Bounds from concavity in the Kondo lattice model on the chain at n = 1

Spin-½ electrons move on an infinite one-dimensional lattice. Each site i also has a localized spin ½, labelled i′. The bonds are j–(j+1). Each site has two bonds.

  H = −Σ_bonds t T_ij + Σ_sites J_K S_i·S_i′,

with T_ij = Σ_σ (c†_iσ c_jσ + h.c.) and S_i the spin at i. Here t = 1 and J_K = −4. There is n = 1 electron per site, and e is the ground-state energy per site. What do energy bounds at other values of J_K prove about w = ⟨∂H/∂J_K⟩ per site, in any ground state at J_K = −4?

Bounds on e and w are rounded outwards (lower ones down, upper ones up). Gaps come from the printed numbers.

Here w = ⟨S_i·S_i′⟩, averaged over equivalent terms. The ground state at J_K = −4 is a trial state at any other J_K, so e(J_K) ≤ e(−4) + (J_K + 4)w. A lower bound at a larger J_K therefore limits w from below, and one at a smaller J_K from above.

Lower bounds come from Anderson's argument. In a symmetry-averaged state equivalent terms have equal means, so one cell of H has the same mean as any cluster operator h with the same total coefficient for each type of term. That mean is at least the lowest level of h over all particle numbers. The coefficients are optimized on the sites 0 1 2, and then on 0 1 2 3 4, there with T_ij and S_i·S_j allowed on further pairs, in 3 s a point. Upper bounds are from matrix-product states of bond dimension up to 56. The gap between the two is given relative to the energy that the upper bound gains over uncorrelated sites, filled at random so as to minimize just the on-site terms.

At J_K = −4, with sites numbered from 1 as listed, the coefficients on three sites round to
  h = −(T_12 + T_23)/2 − 4 S_2·S_2′.
With 0, 1, 2, … electrons the lowest levels are about 0.00, −1.37, −1.856, −1.856, −1.856, −1.37, 0.00. The proved minimum gives e ≥ −1.8558 ≥ −1.856.

At J_K = −8, the coefficients on three sites round to
  h = −(T_12 + T_23)/2 − 0.58(S_1·S_1′ + S_3·S_3′)/2 − 7.42 S_2·S_2′.
The levels are about 0.00, −2.10, −2.52, −2.587, −2.52, −2.10, 0.00. The proved minimum gives e ≥ −2.5874 ≥ −2.588.

The table's other lower bounds, including all those on 5 sites, come from separate certificates that are not shown. Unless stated otherwise, what follows uses the better lower bound in each row.
J_K | lower bound, 3 sites | lower bound, 5 sites | upper bound | uncorrelated sites | gap
−16 | −4.330 | −4.287 | – | – | –
−12 | −3.428 | −3.368 | – | – | –
−8 | −2.588 | −2.506 | −2.487 | −2.000 | 3.9%
−6 | −2.204 | −2.113 | – | – | –
−4 | −1.856 | −1.764 | −1.726 | −1.000 | 5.2%
−3 | −1.703 | −1.612 | – | – | –
−2 | −1.568 | −1.481 | −1.431 | −0.500 | 5.4%
−1 | −1.463 | −1.380 | – | – | –
0 | −1.415 | −1.334 | – | – | –

The chords from J_K = −4 are:
  to −16: w ≤ (−1.726 + 4.287)/12 ≤ 0.214
  to −12: w ≤ (−1.726 + 3.368)/8 ≤ 0.206
  to −8: w ≤ (−1.726 + 2.506)/4 ≤ 0.195
  to −6: w ≤ (−1.726 + 2.113)/2 ≤ 0.194
  to −3: w ≥ (−1.612 + 1.726) ≥ 0.114
  to −2: w ≥ (−1.481 + 1.726)/2 ≥ 0.122
  to −1: w ≥ (−1.380 + 1.726)/3 ≥ 0.115
  to 0: w ≥ (−1.334 + 1.726)/4 ≥ 0.098
So 0.122 ≤ w ≤ 0.194, from J_K = −2 and −6. The trial state has 0.167 (uncertified). With three sites the range is 0.087 to 0.213. The short chord to −3 is not the best, and over so small a step the gap 0.038 amounts to 0.038 in w.

At J_K = −8 the best chords go to −6 and −12: w ≥ (−2.113 + 2.487)/2 ≥ 0.187 and w ≤ (−2.487 + 3.368)/4 ≤ 0.221, against 0.208 in the trial state.
At J_K = −2 the best chords go to −1 and −4: w ≥ (−1.380 + 1.431) ≥ 0.051 and w ≤ (−1.431 + 1.764)/2 ≤ 0.167, against 0.124 in the trial state.
Thus w falls by at least 0.02 from J_K = −8 to −2. Concavity also fills in the table: e(−3.5) is at least the average of −1.764 and −1.612, so at least −1.688, and at most −1.726 + 0.5 × (0.194) ≤ −1.629.